Ising model on the double hcp lattice, with J₁, J₁′, J₁″, J₂, J₄ and J₄′

The infinite double hcp lattice has sites (0,0,0), (0,0,2) of type A and (0,1,−1), (1,0,1) of type B, repeated with periods (1,1,0), (−1,2,0) and (0,0,4), with metric R² = x² + xy + y² + 2z². Each site has a spin σ = ±1, and H = Σ J σᵢσⱼ, counting each pair once, with couplings labelled by symmetry class.

class | R² | example | pairs per site
1 | 3 | (0,0,0) to (1,0,1), A–B | 3
1′ | 3 | (0,0,0) to (1,1,0), A–A | 3/2
1″ | 3 | (1,0,1) to (0,2,1), B–B | 3/2
2 | 6 | (0,0,0) to (0,2,1), A–B | 3
4 | 9 | (0,0,0) to (2,1,1), A–B | 6
4′ | 9 | (0,0,0) to (3,0,0), A–A | 3/2

Bound the ground-state energy per site, E₀, for (J₁, J₁′, J₁″, J₂, J₄, J₄′) = (3, −1, 1, 1, −1, 1), (−4, 3, −2, −1, 1, 1), (−20, 13, 22, 4, 14, −8) and (3, 1, −2, 1, −3, 2).

With spatial averages C = ⟨σᵢσⱼ⟩, the energy per site is E = 3J₁C₁ + (3/2)J₁′C₁′ + (3/2)J₁″C₁″ + 3J₂C₂ + 6J₄C₄ + (3/2)J₄′C₄′. An inequality that holds in every state of a small cluster can be averaged over all the cluster's symmetry images. That makes it a linear constraint on these moments in any configuration, periodic or not. Below, a, b, c, … are the values on a cluster's sites, in order, and brackets give the classes of their pairs. Each step adds a constraint that the last optimum violates, and minimizes E again. The steps were picked from a wider search, with the final certificate known.

For (3, −1, 1, 1, −1, 1), E = 9C₁ − (3/2)C₁′ + (3/2)C₁″ + 3C₂ − 6C₄ + (3/2)C₄′. Term by term, E ≥ −45/2 at the moments (C₁, C₁′, C₁″, C₂, C₄, C₄′) = (−1, 1, −1, −1, 1, −1).
On the equilateral triangle a (0,0,0), b (0,−1,1), c (1,0,1) [ab, ac in class 1; bc in 1″], ⟨(a+b+c)²⟩ = 3 + 4C₁ + 2C₁″ ≥ 1, as the sum is odd, so L₁ = 1 + 2C₁ + C₁″ ≥ 0. It was −2 at the last optimum; now linear programming gives E ≥ −39/2 at (−1, 1, 1, −1, 1, −1).
On the right triangle a (0,0,0), b (2,1,1), c (0,2,1) [bc in 1″; ac in 2; ab in 4], (a−b+c)² ≥ 1 gives L₂ = 1 − C₁″ + C₂ − C₄ ≥ 0. It was −2; now E ≥ −27/2 at (−1, 1, 1, 1, 1, −1).
On (0,0,0), (1,1,0), (0,−1,1) [ac in 1; ab in 1′; bc in 4], (a−b+c)² ≥ 1 gives L₃ = 1 + C₁ − C₁′ − C₄ ≥ 0. It was −2; now E ≥ −12 at (0, 0, −1, −1, 1, −1).
On (−2,1,0), (1,0,1), (0,2,1) [bc in 1″; ab, ac in 4], (b+c−a)² ≥ 1 gives L₄ = 1 + C₁″ − 2C₄ ≥ 0. It was −2; now E ≥ −21/2 at (−1, −1, 1, 1, 1, −1).
On (0,0,0), (3,0,0), (0,3,0) [all pairs in class 4′], (a+b+c)² ≥ 1 gives L₅ = 1 + 3C₄′ ≥ 0. It was −2; now E ≥ −19/2 at (−1, −1, 1, 1, 1, −1/3).
On (0,0,0), (1,1,0), (1,0,1) [ac, bc in 1; ab in 1′], (a+b+c)² ≥ 1 gives L₆ = 1 + 2C₁ + C₁′ ≥ 0. It was −2, but (−1/2, 0, 0, −1/2, 1/2, −1/3) still reaches −19/2.
On (0,0,0), (3,0,0), (1,0,1) [ac in 1; bc in 2; ab in 4′], (a+b+c)² ≥ 1 gives L₇ = 1 + C₁ + C₂ + C₄′ ≥ 0. It was −1/3; now E ≥ −9 at (−1/2, 0, 0, −1/2, 1/2, 0).
On a (0,0,0), b (−2,1,0), c (−1,2,0), d (1,0,1), e (0,2,1) [ad, ce in 1; ab, ac, bc in 1′; de in 1″; ae, cd in 2; bd, be in 4], ⟨(a−b+c+d+e)²⟩ = 5 + 4C₁ − 2C₁′ + 2C₁″ + 4C₂ − 4C₄ ≥ 1, so L₈ = 2 + 2C₁ − C₁′ + C₁″ + 2C₂ − 2C₄ ≥ 0. It was −1; now E ≥ −179/22 at (−5/11, −1/11, 3/11, −1/11, 7/11, −1/3).
On a (0,0,0), b (0,3,0), c (1,0,1), d (−1,1,1), e (0,2,1) [ac, ad, be in 1; cd, ce, de in 1″; ae in 2; bc, bd in 4; ab in 4′], ⟨(a−b+c+d−e)²⟩ = 5 + 6C₁ − 2C₁″ − 2C₂ − 4C₄ − 2C₄′ ≥ 1, so L₉ = 2 + 3C₁ − C₁″ − C₂ − 2C₄ − C₄′ ≥ 0. It was −16/33; now E ≥ −47/6 at (−5/9, 1/9, 1/9, −1/9, 1/3, −1/3).
The certificate is E + 47/6 = (1/2)L₁ + (5/6)L₅ + (1/2)L₆ + 2L₈ + L₉, in which no term is negative. From above, a search of periodic cells suggests σ = −1 only where x + y + 3z ≡ 0, 1, 2 mod 6 (24-site cell). Per cell 56 of 72, 16 of 36, 16 of 36, 40 of 72, 48 of 144 and 24 of 36 pairs are antiparallel, which matches the optimum, so E₀ = −47/6.
Relative to the ordering energy (a uniformly random configuration’s energy minus this one’s), 47/6, the gap went 187%, 149%, 72%, 53%, 34%, 21%, 21%, 15%, 3.9%, 0, and dropping one constraint reopens it to 1.2% (L₁), 5.3% (L₅), 2.1% (L₆), 15% (L₈) or 3.9% (L₉). For general couplings the multipliers are (J₁′ + 4J₁″ − J₁ − 5J₂ − 6J₄)/2 on L₁, 3J₁ − 3J₁′ − 3J₁″ + 3J₂ + 12J₄ on L₃, (2J₁′ + 2J₁″ + 3J₄′ − 2J₁ − 4J₂ − 12J₄)/6 on L₅, (5J₁ − 2J₁′ − 5J₁″ + 7J₂ + 18J₄)/2 on L₆, (J₁′ + J₁″ + J₂ − J₁ − 6J₄)/2 on L₈ and J₁′ + J₁″ − J₁ − 2J₂ − 6J₄ on L₉. Varying J₁″ alone, the proof holds for 3/4 ≤ J₁″ ≤ 1.

For (−4, 3, −2, −1, 1, 1), E = −12C₁ + (9/2)C₁′ − 3C₁″ − 3C₂ + 6C₄ + (3/2)C₄′. With L₁ to L₉, E ≥ −29 at (1, −1, 1, 1, −1, −1/3).
On the sites of L₆, (a+b−c)² ≥ 1 gives L₁₀ = 1 − 2C₁ + C₁′ ≥ 0. It was −2; now E ≥ −20 at (1, 1, 1, 1, −1, −1/3).
On (0,0,0), (1,0,1), (2,1,1) [ab in 1; bc in 1″; ac in 4], (a−b+c)² ≥ 1 gives L₁₁ = 1 − C₁ − C₁″ + C₄ ≥ 0. It was −2; now E ≥ −14 at (1, 1, −1, 1, −1, −1/3).
On the sites of L₇, (a+b−c)² ≥ 1 gives L₁₂ = 1 − C₁ − C₂ + C₄′ ≥ 0. It was −4/3; now E ≥ −27/2 at (0, −1, 0, 1, −1, 0).
On (0,0,0), (1,1,0), (0,2,1) [bc in 1; ab in 1′; ac in 2], (a+b−c)² ≥ 1 gives L₁₃ = 1 − C₁ + C₁′ − C₂ ≥ 0. It was −1; now E ≥ −12 at (1, 1, −1, 1, −1, 1).
On the sites of L₁, (b+c−a)² ≥ 1 gives L₁₄ = 1 − 2C₁ + C₁″ ≥ 0. It was −2, but (1/3, −1/3, −1/3, 1/3, −1, −1/3) still reaches −12.
On (0,0,0), (−1,2,0), (2,1,1) [ab in 1′; ac, bc in 4], (a+b+c)² ≥ 1 gives L₁₅ = 1 + C₁′ + 2C₄ ≥ 0. It was −4/3; now E ≥ −21/2 at (1/2, 0, 0, 1/2, −1/2, 0).
On a (0,0,0), b (−1,2,0), c (1,0,1), d (2,1,1), e (0,2,1) [ac, be in 1; ab in 1′; cd, ce, de in 1″; ae, bc in 2; ad, bd in 4], ⟨(a+b−c+d−e)²⟩ = 5 − 4C₁ + 2C₁′ − 2C₁″ − 4C₂ + 4C₄ ≥ 1, so L₁₆ = 2 − 2C₁ + C₁′ − C₁″ − 2C₂ + 2C₄ ≥ 0. It was −1; now E ≥ −19/2 at (1/2, 0, 0, 0, −1/2, −1/3).
On the sites of L₉, ⟨(b+c+d−a−e)²⟩ = 5 − 6C₁ − 2C₁″ + 2C₂ + 4C₄ − 2C₄′ ≥ 1, so L₁₇ = 2 − 3C₁ − C₁″ + C₂ + 2C₄ − C₄′ ≥ 0. It was −1/6; now E ≥ −28/3 at (5/9, 1/9, 1/9, 1/9, −1/3, −1/3).
The certificate is E + 28/3 = (5/6)L₅ + (5/2)L₁₀ + 2L₁₆ + L₁₇. Take σ = −1 only where x + y ≡ 0, 1, 2 mod 6 (24-site cell). Per cell 16 of 72, 16 of 36, 16 of 36, 32 of 72, 96 of 144 and 24 of 36 pairs are antiparallel, which matches the optimum, so E₀ = −28/3.
Relative to the ordering energy, 28/3, the gap went 211%, 114%, 50%, 45%, 29%, 29%, 13%, 1.8%, 0, and dropping one constraint reopens it to 4.5% (L₅), 18% (L₁₀), 13% (L₁₆) or 1.8% (L₁₇). The simpler choice of σ = −1 only where x − y ≡ 0, 1, 2, 3, 4, 11 mod 12 (16-site cell) has moments (2/3, 1/3, 1/3, 0, 0, −1/3), so the certificate's nonzero term is L₁₆ = 2/3, and it lies 2·(2/3) = 4/3 above the lower bound.

For (−20, 13, 22, 4, 14, −8), E = −60C₁ + (39/2)C₁′ + 33C₁″ + 12C₂ + 84C₄ − 12C₄′. With L₁ to L₁₇, E ≥ −219/2 at (0, 1, −1, −1, −1, 0).
On the sites of L₄, (a+b+c)² ≥ 1 gives L₁₈ = 1 + C₁″ + 2C₄ ≥ 0. It was −2; now E ≥ −1149/14 at (1/7, −5/7, −5/7, −1, −1/7, 1).
On (0,0,0), (0,3,0), (1,0,1) [ac in 1; bc in 4; ab in 4′], (b+c−a)² ≥ 1 gives L₁₉ = 1 − C₁ + C₄ − C₄′ ≥ 0. It was −2/7; now E ≥ −159/2 at (1/5, −3/5, −3/5, −1, −1/5, 3/5).
On (0,0,0), (−2,1,0), (0,2,1) [ab in 1′; ac in 2; bc in 4], (a+b+c)² ≥ 1 gives L₂₀ = 1 + C₁′ + C₂ + C₄ ≥ 0. It was −4/5; now E ≥ −147/2 at (1/3, −1/3, −1/3, −1/3, −1/3, 1/3).
The certificate is E + 147/2 = (39/2)L₁₄ + 12L₁₅ + (9/2)L₁₇ + 18L₁₈ + (15/2)L₁₉ + (15/2)L₂₀. Take σ = −1 only where y ≡ 0, 1 mod 4 (16-site cell). Per cell 16 of 48, 16 of 24, 16 of 24, 32 of 48, 64 of 96 and 8 of 24 pairs are antiparallel, which matches the optimum, so E₀ = −147/2.
Relative to the ordering energy, 147/2, the gap went 49%, 12%, 8.2%, 0, and dropping one constraint reopens it to 10% (L₁₄), 6.1% (L₁₇), 49% (L₁₈), 5.1% (L₁₉) or 8.2% (L₂₀). Dropping just L₁₅ costs nothing. As C₄ = −1/3 − (1/6)L₁₄ + (1/6)L₁₅ + (1/6)L₁₇ + (1/3)L₁₈ − (1/6)L₁₉ − (1/6)L₂₀, any configuration within ε of E₀ has −1/3 − (1/45)ε ≤ C₄ ≤ −1/3 + (1/27)ε.

For (3, 1, −2, 1, −3, 2), E = 9C₁ + (3/2)C₁′ − 3C₁″ + 3C₂ − 18C₄ + 3C₄′. With L₁ to L₂₀, E ≥ −169/10 at (−1/15, −13/15, 7/15, 1/5, 11/15, −1/3).
On the sites of L₁₁, (a+b−c)² ≥ 1 gives L₂₁ = 1 + C₁ − C₁″ − C₄ ≥ 0. It was −4/15; now E ≥ −95/6 at (−1/3, −1/3, 1/9, −1/3, 5/9, −1/3).
On the sites of L₁₅, (a+b−c)² ≥ 1 gives L₂₂ = 1 + C₁′ − 2C₄ ≥ 0. It was −4/9; now E ≥ −29/2 at (−3/7, 1/21, 1/21, −1/21, 11/21, −1/3).
On a (0,1,−1), b (0,0,0), c (3,0,0), d (1,1,0), e (2,2,0), f (3,−1,1), g (1,0,1), add these lines, whose means follow the arrows:
  ab + ad + bg + dg → 4C₁
  bd − de → 0, in class 1′
  cg → C₂
  −(ac + ae + bf + ef + eg) → −5C₄
Over 2⁷ states the least sum is −4, so L₂₃ = 4 + 4C₁ + C₂ − 5C₄ ≥ 0. It was −8/21, but (−1/5, 1/5, 1/5, −1/5, 3/5, −1/3) still reaches −29/2.
On a (2,−1,0), b (0,0,0), c (−1,2,0), d (0,3,0), e (1,0,1), f (−1,1,1), g (2,1,1), k (0,2,1), add:
  ae + dk → 2C₁
  −(ab + cd) → −2C₁′
  −(eg + gk) → −2C₁″
  bk + ce → 2C₂
  −(ak + bg + cg + de) − 2(af + df) → −8C₄
  ac + bd → 2C₄′
Over 2⁸ states the least sum is −6, so L₂₄ = 3 + C₁ − C₁′ − C₁″ + C₂ − 4C₄ + C₄′ ≥ 0. It was −8/15; now E ≥ −141/10 at (−1/3, −1/15, 1/5, −1/3, 7/15, −1/3).
On a (2,−1,0), b (0,0,0), c (3,0,0), d (1,0,1), e (0,2,1) [ad, bd in 1; ab, ac in 1′; de in 1″; be, cd in 2; ae, ce in 4; bc in 4′], ⟨(a+b+c+d−e)²⟩ = 5 + 4C₁ + 4C₁′ − 2C₁″ − 4C₄ + 2C₄′ ≥ 1, so L₂₅ = 2 + 2C₁ + 2C₁′ − C₁″ − 2C₄ + C₄′ ≥ 0. It was −4/15; now E ≥ −83/6 at (−1/3, 1/9, 1/9, 1/9, 5/9, −1/3).
The certificate is E + 83/6 = (1/6)L₄ + (1/6)L₂₁ + L₂₂ + (7/6)L₂₃ + (11/6)L₂₄ + (7/6)L₂₅. Take σ = +1 only where x − y ≡ 0, 4, 5 mod 9 (12-site cell). Per cell 24 of 36, 8 of 18, 8 of 18, 16 of 36, 16 of 72 and 12 of 18 pairs are antiparallel, which matches the optimum, so E₀ = −83/6.
Relative to the ordering energy, 83/6, the gap went 22%, 14%, 4.8%, 4.8%, 1.9%, 0, and dropping one constraint reopens it to 1.9% (L₂₂), 2.6% (L₂₃), 4.8% (L₂₄) or 1.9% (L₂₅). Dropping just L₄ or L₂₁ costs nothing. For general couplings the multipliers are (3J₁ − 5J₁′ + 4J₁″ − 37J₂ − 10J₄ + 6J₄′)/6 on L₄, (3J₁ − 5J₁′ − 5J₁″ − 37J₂ − 10J₄ − 3J₄′)/6 on L₂₁, (2J₁′ + 7J₂ − 3J₁ − J₁″ − 2J₄ − 3J₄′)/2 on L₂₂, (3J₁ + J₁′ + J₁″ + 11J₂ + 2J₄ − 3J₄′)/6 on L₂₃, (7J₂ + 3J₄′ − 3J₁ − J₁′ − J₁″ − 2J₄)/6 on L₂₄ and (3J₁ + J₁′ + J₁″ − 7J₂ + 2J₄ + 6J₄′)/6 on L₂₅. Varying J₄ alone, the proof holds for −13/2 ≤ J₄ ≤ −29/10. Below −13/2 the structure is beaten by σ = +1 everywhere, with moments (1, 1, 1, 1, 1, 1).

The searches whose results were kept took 1 s.